Cutting a C₁₉H₁₃ cation with four hexagons into fragments: lower bounds in the Hubbard model

The neutral parent is C₁₉H₁₃, with the SMILES [CH2]C1=CC2=C3C(=CC4=CC=CC=C4C3=C1)C=CC2=C. Its 19 carbons, numbered in that order, have one π orbital each, and the 22 bonds are 1–2–…–15, 16–17–18–19, 2–15, 4–18, 5–14, 6–16 and 8–13. The Hamiltonian is H = −t Σ hᵢⱼ + U Σ nᵢ↑nᵢ↓, where hᵢⱼ = Σσ (c†ᵢσ cⱼσ + h.c.) hops along a bond. Here t = 1 and U = 12, so energies are in units of t.

We bound E₀, the lowest energy of this finite lattice model with 18 π electrons, using interacting pieces of at most six atoms.

Bounds are rounded outwards (lower ones down, upper ones up, after a tiny safety margin that can shift even round values). Gaps and percentages come from the printed numbers.

From above, the best determinant found, with Sᶻ = 2, gives −4.837 and a matrix-product state of bond dimension 200 gives E₀ ≤ −6.748, with a hopping energy of −10.8. For a lower bound, put xᵢ = nᵢ − 1 and qᵢ = xᵢ²/2. Since Σxᵢ = −1, the on-site terms equal 12Σqᵢ − 6, and any multiple μ(Σxᵢ + 1) can be subtracted. If H is cut into pieces, E₀ is at least the sum of their lowest eigenvalues, each taken over all electron numbers N and spins S (Anderson's bound).

Start with the bonds. Each term is shared equally among those of the 22 pieces that contain it. Here μ = −5.4, which leaves a constant of −0.6. Like pieces share a row.

piece | how many | N, S | energy ≥
−h₁₂ + 12q₁ + 4q₂ + 5.4x₁ + 1.8x₂ | 2 | 1, 1/2 | −0.620
−h₂₃ + 4q₂ + 6q₃ + 1.8x₂ + 2.7x₃ | 10 | 1, 1/2 | −0.752
−h₄₅ + 4(q₄ + q₅) + 1.8(x₄ + x₅) | 6 | 2, 0 | −0.829
−h₉,₁₀ + 6(q₉ + q₁₀) + 2.7(x₉ + x₁₀) | 4 | 1, 1/2 | −0.701

So E₀ ≥ −0.6 − 2×0.620 − 10×0.752 − 6×0.829 − 4×0.701 = −17.138. The pieces' ground states disagree: ⟨q₁₈⟩ is 0.073 in {4, 18} but 0.299 in {18, 19} (the trial state has 0.038). Moving a little of a term to the piece where it contributes the higher energy raises the sum.

The next table tunes the shares, then adds a free-electron piece that spans the whole graph (its minimum is −Σ|one-electron levels|), and then lets overlapping pieces trade terms Sᵢ·Sⱼ, xᵢxⱼ and longer hops that cancel in the sum. Each entry has its own tuned μ. A piece that lies inside a larger one is dropped. A linking piece is a bond that those rings miss, with its neighbours if that makes at most six.

pieces | how many | atoms in each | equal | tuned | free piece | trades | gap/hopping energy | seconds
bonds | 22 | 2 | −16.47 | −16.41 | −15.91 | −15.91 | 85% | 3.6
stars (an atom and its neighbours) | 17 | 3–4 | −10.16 | −8.87 | −8.87 | −8.85 | 19% | 9.2
connected triples | 33 | 3 | −11.28 | −10.51 | −10.51 | −10.48 | 35% | 11
hexagons with linking pieces | 6 | 4–6 | −9.05 | −8.47 | −8.47 | −8.41 | 15% | 24
connected sets of four | 56 | 4 | −10.79 | −8.70 | −8.70 | −8.59 | 17% | 200
bonds with all their neighbours | 20 | 4–6 | −9.56 | −8.17 | −8.17 | −8.06 | 12% | 110

For the bonds with all their neighbours, the three steps remove 49%, 0% and 4% of the equal shares' gap.

Here is a whole certificate on the hexagons with linking pieces, with the shares from the column “tuned” rounded. Here μ = −4.2, which leaves a constant of −1.8. A piece's slack is its mean in the trial state less its bound.

piece | copies | N, S | energy ≥ | slack
−h₁₂ − 0.5h₂₃ − 0.4h₂,₁₅ + 12q₁ + 8.1q₂ + 2.2q₃ + 1.8q₁₅ + 4.2x₁ + 3x₂ + 0.9x₃ + 0.7x₁₅ | 1 | 3, 1/2 | −0.573 | 0.125
−0.5(h₂₃ + h₅,₁₄) − 0.6h₂,₁₅ − (h₃₄ + h₁₄,₁₅) − 0.7h₄₅ + 3.9q₂ + 9.8q₃ + 6.7q₄ + 4.5q₅ + 5.7q₁₄ + 10.2q₁₅ + 1.2x₂ + 3.3x₃ + 2.3x₄ + 1.5x₅ + 2x₁₄ + 3.5x₁₅ | 1 | 5, 1/2 | −1.382 | 0.366
−0.3(h₄₅ + h₄,₁₈) − 0.5(h₅₆ + h₁₇,₁₈) − (h₆,₁₆ + h₁₆,₁₇) + 2.7q₄ + 3.8q₅ + 6.2q₆ + 12q₁₆ + 9.3q₁₇ + 3.3q₁₈ + 0.9x₄ + 1.4x₅ + 2.2x₆ + 4.2x₁₆ + 3.1x₁₇ + 1.2x₁₈ | 1 | 6, 0 | −1.017 | 0.296
−0.7h₄,₁₈ − 0.5h₁₇,₁₈ − h₁₈,₁₉ + 2.6q₄ + 2.7q₁₇ + 8.7q₁₈ + 12q₁₉ + x₄ + 1.1x₁₇ + 3x₁₈ + 4.2x₁₉ | 1 | 3, 1/2 | −0.677 | 0.186
−0.5(h₅₆ + h₅,₁₄ + h₈,₁₃) − (h₆₇ + h₇₈ + h₁₃,₁₄) + 3.7q₅ + 5.8q₆ + 12q₇ + 6q₈ + 6.6q₁₃ + 6.3q₁₄ + 1.3x₅ + 2x₆ + 4.2x₇ + 1.9x₈ + 2.1x₁₃ + 2.2x₁₄ | 1 | 5, 1/2 | −1.566 | 0.615
−(h₈₉ + h₉,₁₀ + h₁₀,₁₁ + h₁₁,₁₂ + h₁₂,₁₃) − 0.5h₈,₁₃ + 6q₈ + 12(q₉ + q₁₀ + q₁₁ + q₁₂) + 5.4q₁₃ + 2.3x₈ + 4.2(x₉ + x₁₀ + x₁₁ + x₁₂) + 2.1x₁₃ | 1 | 5, 1/2 | −1.540 | 0.220

So E₀ ≥ −1.8 − 0.573 − 1.382 − 1.017 − 0.677 − 1.566 − 1.540 = −8.555. The slacks add up to 1.808, which is this certificate's gap up to rounding, and 34% of that lies in the piece on {5, 6, 7, 8, 13, 14}. The best entry in the table of all the cuts gives −8.06 ≤ E₀ ≤ −6.748.